The monomer–dimer gas on the triangular lattice with two types of bond

The infinite triangular lattice has a site at each integer (r₁,r₂). Sites that differ by (1,0) or (0,1) share a bond of type 1, and those that differ by (1,−1) share a bond of type 2. Dimers cover bonds, no two sharing a site, with activity 2z on type 1 and z on type 2, where z = 1/2. Bound the pressure p = lim (ln Z)/N per site.

Bounds are rounded outwards (lower ones down, upper ones up). Gaps and percentages come from the printed numbers.

By Heilmann–Lieb the matching polynomial's roots are real, with squares x ≤ 4×9 = 36, as a path continues along bonds of total weight at most 9. So p is the mean of g(x) = ½ ln(1 + (1/2)x), whose derivatives alternate in sign. By Godsil, ⟨xᵏ⟩ counts closed walks of length 2k on the tree of self-avoiding paths, each outward step weighted by its activity over z.

From any site, the paths of 1, 2, … steps weigh 10, 82, 626, 4626, 33810, and the closed walks of 2, 4, … steps 10, 10² + 4×2×8 + 2×9 = 182, 10³ + 2×10×82 + 4×2×8² + 2×9² + 626 = 3940, then 92614 and 2283740.
With two rings of 3 bonds per cell, of total weight 8, the mean first departs from that on the tree of all non-reversing paths at k = 3: 3988 − 6×8 = 3940.

For k = 0, 1, …, the moments mₖ = ⟨xᵏ⟩ begin 1, 10, 182, 3940, 92614, 2283740, 58101308, 1511023048. The means of (36 − x)xᵏ begin 26, 178, 2612, 49226, 1050364, 24113332.

A Gauss, Radau or Lobatto rule replaces the spectrum by a few weighted nodes with the same moments up to order K, fixing none, one or both ends of x's range as nodes. The others are the roots of a polynomial that is orthogonal under the weight which vanishes at those ends. The rule integrates a Hermite interpolant of g, whose remainder has one sign, so rules with a node at 0 give lower bounds and the others upper bounds.
K = 1: Lobatto gives (13/18) g(0) + (5/18) g(36), so p ≥ 0.408.
   Gauss gives g(10), so p ≤ 0.896.
K = 2: Radau gives (41/91) g(0) + (50/91) g(91/5), so p ≥ 0.635.
   Radau gives (338/379) g(89/13) + (41/379) g(36) ≈ 0.6630 + 0.1593, so p ≤ 0.823.
K = 3: Lobatto gives 0.3853 g(0) + 0.5688 g(1306/89) + 0.04593 g(36) ≈ 0 + 0.6031 + 0.0676, so p ≥ 0.670.
   Gauss, from the roots of 41x² − 1060x + 3138, gives 0.6538 g(3.410) + 0.3462 g(22.44) ≈ 0.3253 + 0.4333, so p ≤ 0.759.
K = 4: Radau, from the roots of 1569x² − 52265x + 333037, gives 0.2881 g(0) + 0.4710 g(8.584) + 0.2409 g(24.73) ≈ 0 + 0.392 + 0.312, so p ≥ 0.704.
   Radau, from the roots of 9057x² − 203735x + 484921, gives 0.59164 g(2.706) + 0.38873 g(19.79) + 0.019627 g(36) ≈ 0.2531 + 0.4642 + 0.0289, so p ≤ 0.747.
K = 5: Lobatto, from the roots of 484921x² − 14596620x + 80087923, gives 0.2604 g(0) + 0.4490 g(7.217) + 0.2823 g(22.88) + 0.008328 g(36) ≈ 0 + 0.343 + 0.356 + 0.012, so p ≥ 0.711.
   Gauss, from the roots of 19189x³ − 782622x² + 7780917x − 10976626, gives 0.4722 g(1.684) + 0.34919 g(13.025) + 0.1786 g(26.08) ≈ 0.1442 + 0.3521 + 0.2359, so p ≤ 0.733.

Gaps are relative to the last row's midpoint, p ≈ 0.723, and K = 9 is skipped.
K | p ≥ | p ≤ | gap/p
6 | 0.718 | 0.730 | 1.7%
7 | 0.7200 | 0.7258 | 0.80%
8 | 0.7219 | 0.7250 | 0.43%
10 | 0.72291 | 0.72380 | 0.12%
11 | 0.72302 | 0.72352 | 0.069%
These rules and 11 exact moments took 0.9 s. The Mayer series begins 5/2 − 91/8 + 985/12 − 46307/64 ≈ −650.3, with growing terms. At K = 8, knowing only x ≤ 72 gives p ≤ 0.7254, and having no ceiling p ≤ 0.7258, which multiply the gap by 1.1 and 1.3.

The covered share of the sites is ρ = ⟨zx/(1 + zx)⟩. Its derivatives in x alternate too, and the rules without the top node are Padé approximants. These are the first few.
ρ ≤ 10z/(1 + 10z) ≤ 0.8334
ρ ≥ 50z/(5 + 91z) ≥ 0.4950
ρ ≤ (410z + 3138z²)/(41 + 1060z + 3138z²) ≤ 0.7300
ρ ≥ (15690z + 237092z²)/(1569 + 52265z + 333037z²) ≥ 0.6048
ρ ≤ (191890z + 4333822z² + 10976626z³)/(19189 + 782622z + 7780917z² + 10976626z³) ≤ 0.6845
K = 11 gives 0.6548 ≤ ρ ≤ 0.6579. The Bethe approximation, which ignores rings, gives p ≈ 0.7257, and that lies 0.30% of p above the upper bound.